Casimir bounds for a Heisenberg magnet on an infinite decorated chain of three sites per cell

Site i has spin sᵢ and spin vector Sᵢ (ħ = 1). H is the sum of h over all shifts of the site numbers by multiples of 3. Enclose the ground-state energy per cell, e₀, for
  (a) h = 4S₁·S₂ + S₁·S₄ + 4S₂·S₃ + S₂·S₄ + 2S₃·S₄ + S₃·S₅, with all spins 1/2
  (b) h = 2S₁·S₂ + S₁·S₄ + S₂·S₃ + S₂·S₄ + 2S₃·S₄ + 3S₃·S₅, with spin 1/2 on site 1; 3/2 on sites 2 and 3

Bounds are rounded outwards (lower ones down, upper ones up). Percentages come from the rounded numbers as printed.

(a) Giving each term its own lowest eigenvalue, e₀ ≥ −39/4. Larger blocks can do better, and the addition of angular momenta solves some of them. Translates of a term count as the same term.

If the spins of two groups of sites add up to p ≥ q, the scalar product of their spin vectors is at least −q(p + 1). Allowing stars (a site with some of its neighbours), write h as the sum of the left sides in
  (1/2)S₄·(S₃ + S₅) ≥ −(1/2)·(1/2)·2 = −1/2
  (1/2)S₄·(S₁ + S₂ + S₃ + S₅ + S₇) ≥ −(1/2)·(1/2)·(7/2) = −7/8
  (5/2)S₂·(S₁ + S₃) ≥ −(5/2)·(1/2)·2 = −5/2
  (1/2)S₅·(S₃ + S₄ + S₆ + S₇) ≥ −(1/2)·(1/2)·3 = −3/4
  (1/2)S₃·(S₂ + S₄) ≥ −1/2
  (1/2)S₃·(S₂ + S₄ + S₅) ≥ −(1/2)·(1/2)·(5/2) = −5/8
The shared terms add up: 1/2 + 1/2 + 1/2 + 1/2 = 2 for S₃·S₄; 1/2 + 1/2 + 5/2 + 1/2 = 4 for S₁·S₂; (1/2)·2 = 1 for S₁·S₄; 1/2 + 1/2 = 1 for S₂·S₄, S₃·S₅; 5/2 + 1/2 + 1/2 + 1/2 = 4 for S₂·S₃. So e₀ ≥ −23/4 = −5.75.

Over all pairs of a group with total spin S, Σ Sᵢ·Sⱼ = [S(S+1) − Σ sᵢ(sᵢ+1)]/2. Allowing fully connected groups, write h as the sum of the left sides in
  (1/2)S₄·(S₁ + S₃ + S₅ + S₇) ≥ −3/4
  (5/2)S₂·(S₁ + S₃) ≥ −5/2
  (1/2)S₅·(S₃ + S₄ + S₆) ≥ −5/8
  S₂·S₃ + S₂·S₄ + S₃·S₄ ≥ (3/4 − 3·(3/4))/2 = −3/4
  (1/2)[S₃·S₄ + S₃·S₅ + S₄·S₅] ≥ (1/2)(3/4 − 3·(3/4))/2 = −3/8
Here (1/2)·2 = 1 for S₁·S₄; 1/2 + 1 + 1/2 = 2 for S₃·S₄; 1/2 + 5/2 + 1/2 + 1/2 = 4 for S₁·S₂; 5/2 + 1/2 + 1 = 4 for S₂·S₃; 1/2 + 1/2 = 1 for S₃·S₅. So e₀ ≥ −5. Allowing bipartite blocks (two groups with every bond between them) gains nothing.

For an upper bound, take the state, repeated every six sites, with
  S₁ + S₃ (spin 1) and S₂ coupled to spin 1/2 up, with scalar product −1 and ⟨S₁ᶻ⟩ = ⟨S₃ᶻ⟩ = 1/3, ⟨S₂ᶻ⟩ = −1/6
  S₄ + S₆ (spin 1) and S₅ coupled to spin 1/2 down, with scalar product −1 and ⟨S₄ᶻ⟩ = ⟨S₆ᶻ⟩ = −1/3, ⟨S₅ᶻ⟩ = 1/6
In a group of sites at its largest spin p, Sᵢ acts as sᵢ/p times the group's spin, and an inner bond gives sᵢsⱼ. The moments follow from a rule: if spins p and q are coupled to total spin S with Sᶻ = S, the first has the mean z component [S(S+1) + p(p+1) − q(q+1)]/(2S + 2). A bond between separate factors of the state gives ⟨Sᵢᶻ⟩⟨Sⱼᶻ⟩. Two cells give e₀ ≤ [4·(−1/2) + (1/3)·(−1/3) + 4·(−1/2) + (−1/6)·(−1/3) + 2·(1/3)·(−1/3) + (1/3)·(1/6) + 4·(−1/2) + (−1/3)·(1/3) + 4·(−1/2) + (1/6)·(1/3) + 2·(−1/3)·(1/3) + (−1/3)·(−1/6)]/2 = −38/9 ≤ −4.2222.

Hence −5 ≤ e₀ ≤ −4.2222, a gap of 18% of the trial energy's depth below the spectrum's mean (at 0). A ring of 12 sites gives −4.532 (uncertified).

(b) Term by term, e₀ ≥ −22.

Allowing stars, write h as the sum of the left sides in
  (1/2)S₄·(S₁ + S₂ + S₃ + S₅ + S₇) ≥ −(1/2)·(1/2)·(13/2) = −13/8
  S₅·(S₃ + S₄) ≥ −(3/2)·3 = −9/2
  (1/2)S₅·(S₃ + S₄ + S₆ + S₇) ≥ −(1/2)·(3/2)·5 = −15/4
  S₃·(S₄ + S₅) ≥ −9/2
  (1/2)S₃·(S₂ + S₄ + S₅) ≥ −(1/2)·(3/2)·(9/2) = −27/8
Here (1/2)·2 = 1 for S₁·S₄; 1/2 + 1/2 = 1 for S₂·S₄, S₂·S₃; 1/2 + 1 + 1/2 = 2 for S₃·S₄, S₁·S₂; 1 + 1/2 + 1 + 1/2 = 3 for S₃·S₅. So e₀ ≥ −71/4 = −17.75.

Allowing fully connected groups, write h as the sum of the left sides in
  (1/2)S₄·(S₁ + S₂ + S₇) ≥ −7/8
  (1/2)S₅·(S₃ + S₆) ≥ −(1/2)·(3/2)·4 = −3
  (1/2)S₅·(S₃ + S₆ + S₇) ≥ −27/8
  2[S₃·S₄ + S₃·S₅ + S₄·S₅] ≥ 2(3/4 − 2·(15/4) − 3/4)/2 = −15/2
Here (1/2)·2 = 1 for S₁·S₄; 1/2 + 1/2 = 1 for S₂·S₄, S₂·S₃; 1/2 + 1/2 + 2 = 3 for S₃·S₅. So e₀ ≥ −59/4 = −14.75. Allowing bipartite blocks gains nothing.

For an upper bound, take the state, repeated every six sites, with
  S₄ + S₅ (spin 2) and S₃ + S₇ (spin 2) coupled to spin 0, with scalar product −6
  the singlet S₆·S₈ = −15/4
Two cells give e₀ ≤ [2·(−9/8) + 3·(−27/8) + 2·(3/4) − 3/8 − 9/8 + 3·(−15/4)]/2 = −189/16 = −11.8125.

Hence −14.75 ≤ e₀ ≤ −11.8125, a gap of 25% of the trial energy's depth below the spectrum's mean (at 0).